Inner projections for two electrons on a 4-sphere, with truncated Coulomb repulsion

Two electrons on the surface of a 4-sphere in ℝ⁵ have H = −½(∇₁² + ∇₂²) + V, with V = 5/(0.5 + r) along the chord r, for unit radius. E is the lowest level of symmetry ¹Fᵉ, whose states are functions of r times (ζ₁z₂ − ζ₂z₁)(ζ₁² − ζ₂²), with ζ = x + iy.

Bounds are rounded outwards (lower ones down, upper ones up). Gaps come from the printed numbers.

Write the state as f(r) times the free state with orbital momenta 1 and 3. On f, H = 11 + K + V, and means ⟨…⟩ have the weight r⁷(4 − r²)³ on [0, 2]. Here Krᵏ = ¼k(k + 14) rᵏ − k(k + 6) rᵏ⁻², so Kr² = −16 + 8r² and Kr³ = −27r + (51/4)r³. Its levels are 0, 8, 18, … ⟨Krᵏ⟩ = 0 and ⟨r⟩ = 1792/1287 give ⟨r²⟩ = 2, ⟨r³⟩ = 7168/2431, ⟨r⁴⟩ = 40/9, ⟨r⁵⟩ = 28672/4199, ⟨r⁶⟩ = 32/3 and ⟨r⁷⟩ = 16384/969.

Schwarz's inequality gives V ≥ |g⟩⟨g|/⟨g²/V⟩ for any g. Choosing g = (K − ε)f makes this weaker repulsion solvable: it lifts as many of K's levels above ε as the quadratic form G = ⟨fg⟩ + ⟨g²/V⟩ has negative directions. Try f = 1, with Kf = 0 and 1/V = (0.5 + r)/5:
⟨(0.5 + r)f²⟩ = ⟨1/2 + r⟩ = 1/2 + 1792/1287 = 4871/2574.
So G = (4871/12870)ε² − ε, negative from 0 to 2.642. Hence E − 11 ≥ 2.642.

At ε = 2.674, one level must be lifted:
f = 1 + 0.17r² − 0.04r³
g = −5.394 + 1.08r + 0.90542r² − 0.40304r³
⟨fg⟩ ≈ ⟨−5.394 + 1.08r − 0.01156r² − 0.00368r³ + 0.1107214r⁴ − 0.1047336r⁵ + 0.0161216r⁶⟩ ≈ −3.97529
⟨g²/V⟩ ≈ ⟨2.909524 + 4.653943r − 3.190335r² − 1.089884r³ + 1.255662r⁴ − 0.0831403r⁵ − 0.1297241r⁶ + 0.03248825r⁷⟩ ≈ 3.97393.
G ≈ −0.00136 < 0, so E − 11 ≥ 2.674. Bazley's projection on 1, 2, 4, 8 and 16 of K's eigenfunctions gives 2.642, 2.6726, 2.675024, 2.6751106 and 2.675111889.

Building f from the first n of 1, r², r³, …, with Rayleigh–Ritz in the same, encloses E − 11. Gaps are relative to V's shift of this level, about 2.68.
n | lower | upper | gap | time
2 | 2.6726 | 2.6757 | 0.12% | 10 ms
3 | 2.67493 | 2.67514 | 0.0078% | 10 ms
4 | 2.675097 | 2.675114 | 0.00063% | 20 ms
6 | 2.67511176 | 2.67511191 | 5.6×10⁻⁶% | 20 ms
8 | 2.6751118938 | 2.6751118953 | 5.6×10⁻⁸% | 40 ms
So 13.6751118938 ≤ E ≤ 13.6751118953.